Anticommuting sets for the transverse-field Ising model on a graph of seven sites and nine bonds

Each site has a spin ½ with Pauli matrices X, Y, Z, and a string is a product of these. Enclose the lowest eigenvalue E₀ of
  (a) H = −Z₁Z₂ − Z₁Z₃ − Z₂Z₃ − Z₃Z₄ − Z₃Z₅ − Z₃Z₆ − Z₃Z₇ − Z₄Z₇ − Z₅Z₆ − X₁ − X₂ − X₃ − X₄ − X₅ − X₆ − X₇
  (b) H = 2Z₁Z₂ − 2Z₁Z₃ + Z₂Z₃ + 2Z₃Z₄ − 2Z₃Z₅ + Z₃Z₆ + Z₃Z₇ − 2Z₄Z₇ + 2Z₅Z₆ − X₁ − 5X₂ − 5X₃ − 5X₄ − X₅ − 5X₆ − X₇

Bounds are rounded outwards (lower ones down, upper ones up). Percentages come from the rounded numbers as printed.

(a) Giving each term its own lowest eigenvalue, E₀ ≥ −16. These terms anticommute:
  Z₁Z₂ with X₁, X₂
  Z₁Z₃ with X₁, X₃
  Z₂Z₃ with X₂, X₃
  Z₃Z₄ with X₃, X₄
  Z₃Z₅ with X₃, X₅
  Z₃Z₆ with X₃, X₆
  Z₃Z₇ with X₃, X₇
  Z₄Z₇ with X₄, X₇
  Z₅Z₆ with X₅, X₆
A sum Σ aP of mutually anticommuting strings squares to Σ a², so it is at least −√(Σ a²). Splitting the terms into such groups,
  −X₁ − Z₁Z₂ ≥ −√(1 + 1) = −√2
  −X₂ − Z₂Z₃ ≥ −√(1 + 1) = −√2
  −X₃ − Z₁Z₃ ≥ −√(1 + 1) = −√2
  −X₄ − Z₃Z₄ ≥ −√(1 + 1) = −√2
  −X₅ − Z₃Z₅ ≥ −√(1 + 1) = −√2
  −X₆ − Z₃Z₆ ≥ −√(1 + 1) = −√2
  −X₇ − Z₃Z₇ ≥ −√(1 + 1) = −√2
  −Z₅Z₆ − Z₄Z₇ ≥ −2 (term by term)
and E₀ ≥ −2 − 7√2 ≥ −11.8995.

Putting a = ⟨P⟩ gives Σ⟨P⟩² ≤ 1 on any such set. These inequalities can be added with weights, even where the sets overlap. The weighted sets
  3 × {Z₁Z₂, X₁}
  1 × {Z₁Z₂, X₂}
  2 × {Z₁Z₃, X₁}
  2 × {Z₁Z₃, X₃}
  4 × {Z₂Z₃, X₂}
  2 × {Z₃Z₄, X₃}
  2 × {Z₃Z₄, X₄}
  2 × {Z₃Z₅, X₃}
  2 × {Z₃Z₅, X₅}
  4 × {Z₃Z₆, X₆}
  3 × {Z₅Z₆, X₅}
  1 × {Z₅Z₆, X₆}
  4 × {Z₃Z₇, X₇}
  3 × {Z₄Z₇, X₄}
  1 × {Z₄Z₇, X₇}
add up to 4⟨Z₁Z₂⟩² + 4⟨Z₁Z₃⟩² + 4⟨Z₂Z₃⟩² + 4⟨Z₃Z₄⟩² + 4⟨Z₃Z₅⟩² + 4⟨Z₃Z₆⟩² + 4⟨Z₃Z₇⟩² + 4⟨Z₄Z₇⟩² + 4⟨Z₅Z₆⟩² + 5⟨X₁⟩² + 5⟨X₂⟩² + 6⟨X₃⟩² + 5⟨X₄⟩² + 5⟨X₅⟩² + 5⟨X₆⟩² + 5⟨X₇⟩² ≤ 36. By Cauchy–Schwarz, with each squared coupling divided by its coefficient in that sum,
  ⟨H⟩² ≤ 36·(1/4 + 1/4 + 1/4 + 1/4 + 1/4 + 1/4 + 1/4 + 1/4 + 1/4 + 1/5 + 1/5 + 1/6 + 1/5 + 1/5 + 1/5 + 1/5) = 651/5,
so E₀ ≥ −11.4106.

For an upper bound, take these blocks side by side (unnormalized, with Z = 1 on ↑):
  4|↑⟩ + |↓⟩ on site 1, with ⟨X₁⟩ = 8/17, ⟨Z₁⟩ = 15/17
  4|↑⟩ + |↓⟩ on site 2, with ⟨X₂⟩ = 8/17, ⟨Z₂⟩ = 15/17
  7|↑⟩ + |↓⟩ on site 3, with ⟨X₃⟩ = 7/25, ⟨Z₃⟩ = 24/25
  4|↑⟩ + |↓⟩ on site 4, with ⟨X₄⟩ = 8/17, ⟨Z₄⟩ = 15/17
  4|↑⟩ + |↓⟩ on site 5, with ⟨X₅⟩ = 8/17, ⟨Z₅⟩ = 15/17
  4|↑⟩ + |↓⟩ on site 6, with ⟨X₆⟩ = 8/17, ⟨Z₆⟩ = 15/17
  4|↑⟩ + |↓⟩ on site 7, with ⟨X₇⟩ = 8/17, ⟨Z₇⟩ = 15/17
A term's mean is the product of its parts' means in the blocks. This gives ⟨H⟩ = −(15/17)·(15/17) − (15/17)·(24/25) − (15/17)·(24/25) − (24/25)·(15/17) − (24/25)·(15/17) − (24/25)·(15/17) − (24/25)·(15/17) − (15/17)·(15/17) − (15/17)·(15/17) − 8/17 − 8/17 − 7/25 − 8/17 − 8/17 − 8/17 − 8/17 ≤ −10.5215.

Hence −11.4106 ≤ E₀ ≤ −10.5215, a gap of 8.5% of the trial energy's depth below the spectrum's mean (at 0). Numerically (uncertified) E₀ ≈ −10.6121, so the lower bound has 90% of the slack. In the numerical ground state the sets have Σ⟨P⟩² ≈ 0.85, 0.85, 0.96, 0.75, 0.96, 0.75, 0.96, 0.75, 0.96, 0.96, 0.85, 0.85, 0.96, 0.85, 0.85. Equality in the bound would need, among other things, ⟨X₃⟩ ≈ 0.53, ⟨X₁⟩ ≈ 0.63 and ⟨X₂⟩ ≈ 0.63, where that state has 0.23, 0.51 and 0.51.

(b) Term by term, E₀ ≥ −38. Grouping the terms,
  −X₁ − 2Z₁Z₃ ≥ −√(1 + 4) = −√5
  −5X₂ + 2Z₁Z₂ ≥ −√(25 + 4) = −√29
  −5X₃ + 2Z₃Z₄ ≥ −√(25 + 4) = −√29
  −5X₄ − 2Z₄Z₇ ≥ −√(25 + 4) = −√29
  −X₅ − 2Z₃Z₅ ≥ −√(1 + 4) = −√5
  −5X₆ + 2Z₅Z₆ ≥ −√(25 + 4) = −√29
  −X₇ + Z₃Z₇ ≥ −√(1 + 1) = −√2
  Z₂Z₃ + Z₃Z₆ ≥ −2 (term by term)
and E₀ ≥ −2 − √2 − 2√5 − 4√29 ≥ −29.4271.

The weighted sets
  6 × {Z₁Z₂, X₂}
  2 × {Z₁Z₃, X₁}
  4 × {Z₁Z₃, X₃}
  3 × {Z₂Z₃, X₂}
  1 × {Z₃Z₄, X₃}
  4 × {Z₃Z₄, X₄}
  4 × {Z₃Z₅, X₃}
  2 × {Z₃Z₅, X₅}
  3 × {Z₃Z₆, X₆}
  6 × {Z₅Z₆, X₆}
  1 × {Z₃Z₇, X₃}
  2 × {Z₃Z₇, X₇}
  5 × {Z₄Z₇, X₄}
add up to 6⟨Z₁Z₂⟩² + 6⟨Z₁Z₃⟩² + 3⟨Z₂Z₃⟩² + 5⟨Z₃Z₄⟩² + 6⟨Z₃Z₅⟩² + 3⟨Z₃Z₆⟩² + 3⟨Z₃Z₇⟩² + 5⟨Z₄Z₇⟩² + 6⟨Z₅Z₆⟩² + 2⟨X₁⟩² + 9⟨X₂⟩² + 10⟨X₃⟩² + 9⟨X₄⟩² + 2⟨X₅⟩² + 9⟨X₆⟩² + 2⟨X₇⟩² ≤ 43. By Cauchy–Schwarz,
  ⟨H⟩² ≤ 43·(4/6 + 4/6 + 1/3 + 4/5 + 4/6 + 1/3 + 1/3 + 4/5 + 4/6 + 1/2 + 25/9 + 25/10 + 25/9 + 1/2 + 25/9 + 1/2) = 3784/5,
so E₀ ≥ −27.5100.

For an upper bound, take these blocks side by side:
  6|↑↑⟩ + 2|↑↓⟩ + |↓↑⟩ + |↓↓⟩ on sites 1 and 3, with ⟨X₁⟩ = 8/21, ⟨Z₁⟩ = 19/21, ⟨X₃⟩ = 13/21, ⟨Z₃⟩ = ⟨Z₁Z₃⟩ = 16/21
  2|↑⟩ + 3|↓⟩ on site 2, with ⟨X₂⟩ = 12/13, ⟨Z₂⟩ = −5/13
  |↑↑⟩ + 2|↑↓⟩ + |↓↑⟩ + 4|↓↓⟩ on sites 4 and 7, with ⟨X₄⟩ = 9/11, ⟨Z₄⟩ = −6/11, ⟨X₇⟩ = ⟨Z₄Z₇⟩ = 6/11, ⟨Z₇⟩ = −9/11
  3|↑↑⟩ + 5|↑↓⟩ + |↓↑⟩ + |↓↓⟩ on sites 5 and 6, with ⟨X₅⟩ = 4/9, ⟨Z₅⟩ = ⟨X₆⟩ = 8/9, ⟨Z₆⟩ = ⟨Z₅Z₆⟩ = −4/9
This gives ⟨H⟩ = 2·(19/21)·(−5/13) − 2·(16/21) + (−5/13)·(16/21) + 2·(16/21)·(−6/11) − 2·(16/21)·(8/9) + (16/21)·(−4/9) + (16/21)·(−9/11) − 2·(6/11) + 2·(−4/9) − 8/21 − 5·(12/13) − 5·(13/21) − 5·(9/11) − 4/9 − 5·(8/9) − 6/11 ≤ −25.2571.

Hence −27.5100 ≤ E₀ ≤ −25.2571, a gap of 8.9% of the trial energy's depth below the spectrum's mean (at 0). Numerically E₀ ≈ −25.8107, so the lower bound has 75% of the slack. In the ground state the sets have Σ⟨P⟩² ≈ 0.99, 0.80, 0.84, 0.92, 0.65, 0.90, 0.84, 0.80, 0.92, 0.99, 0.76, 0.81, 0.96. Equality in the bound would need, among other things, ⟨Z₃Z₄⟩ ≈ −0.63, ⟨X₃⟩ ≈ 0.78 and ⟨Z₄Z₇⟩ ≈ 0.63, where that state has −0.39, 0.71 and 0.45.